22 spin-polarized electrons on Haldane's sphere at 2l = 46 with V₁ repulsion

N = 22 spin-polarized electrons share the 47 orbitals of one Landau level on a sphere, a finite shell with l = 23. That is one flux quantum above the value 2l = 2 N + 1 of the anti-Pfaffian ν = 1/2 state. With n_m the number of pairs of angular momentum 2l − m (m odd), and Haldane's pseudopotentials V_m as coefficients,
H = n₁.
Bound the ground-state energy E.

Bounds are rounded outwards (lower ones down, upper ones up). Gaps come from the printed numbers.

The 23 numbers n_m ≥ 0 sum to 231. Spread evenly over the pair states they give 19.45, the mean energy of all 1.5×10¹³ states. The occupations 10000111111000000001111111100000000011111100001 of the L_z orbitals give E ≤ 11.47. An unrestricted determinant (0.5 s) gives E ≤ 10.33. Gaps to the best upper bound are given as shares of the 9.12 gained below that mean.

Minimizing ⟨H⟩ over mean n_m, under conditions that every state obeys, bounds E from below. The rank-k density multipole has the square G_k = 22 + 2 Σ R_k(m) n_m ≥ 0, where the 6j symbol in R_k(m) = 47(−1)^m{23 23 46−m; 23 23 k} makes it a polynomial in x = (46 − m)(47 − m)/1104 − 1: R₁ = x, R₂ = (1104 x² + x − 368)/735.
The G_k with k ≤ 46 leave the bound at the trivial 0. So does the full linear program (2 s), which leaves a gap of 113%.

For cubic O, O†O + OO† has no three-body part, so it constrains the n_m too. Its positivity for O = a†a†a† (T1: 65 blocks up to 8×8, 0.2 s) gives 2.69 (gap 84%). Adding O = a†a†a (T2: 69 blocks up to 23×23, 0.6 s) gives 5.61 (gap 52%). In all, 5.61 ≤ E ≤ 10.33, with the lower bound from the run with T2, whose own certificate isn't printed.

The mean n_m for m ≤ 19 at each optimum, and the structure factor from all the unrounded n_m (uncertified):
m | x | spread evenly | linear program | + T1, T2 | best trial
1 | 0.88 | 19.45 | 0 | 5.61 | 10.32
3 | 0.71 | 18.59 | 45.98 | 32.30 | 24.52
5 | 0.56 | 17.74 | 10.91 | 17.49 | 19.69
7 | 0.41 | 16.88 | 3.75 | 10.54 | 13.06
9 | 0.27 | 16.03 | 20.08 | 14.36 | 14.24
11 | 0.14 | 15.17 | 16.69 | 20.00 | 17.46
13 | 0.02 | 14.32 | 19.50 | 17.16 | 17.65
15 | −0.10 | 13.46 | 19.41 | 14.52 | 14.87
17 | −0.21 | 12.61 | 10.76 | 10.90 | 11.60
19 | −0.32 | 11.75 | 9.47 | 10.08 | 9.92
G_k/22 for k = 1, …, 12, linear program: 0, 0, 0, 0, 0, 0, 0.25, 3.53, 1.70, 2.05, 1.51, 0.24.
+ T1, T2: 0.0005, 0.03, 0.08, 0.15, 0.26, 0.42, 0.80, 1.93, 1.74, 1.13, 0.82, 0.63.
Best trial: 0.04, 0.12, 0.22, 0.33, 0.44, 0.55, 0.72, 1.56, 1.13, 0.73, 0.71, 0.67.

Adding ⟨H⟩ ≤ 10.33 and extremizing each quantity proves that every ground state has 17.34 ≤ ⟨n₃⟩ ≤ 33.58, 4.28 ≤ ⟨G₈⟩ ≤ 67.04 and G₁ ≤ 25.5. As L(L + 1) = 552 G₁, its angular momentum is L ≤ 118, out of a possible 275.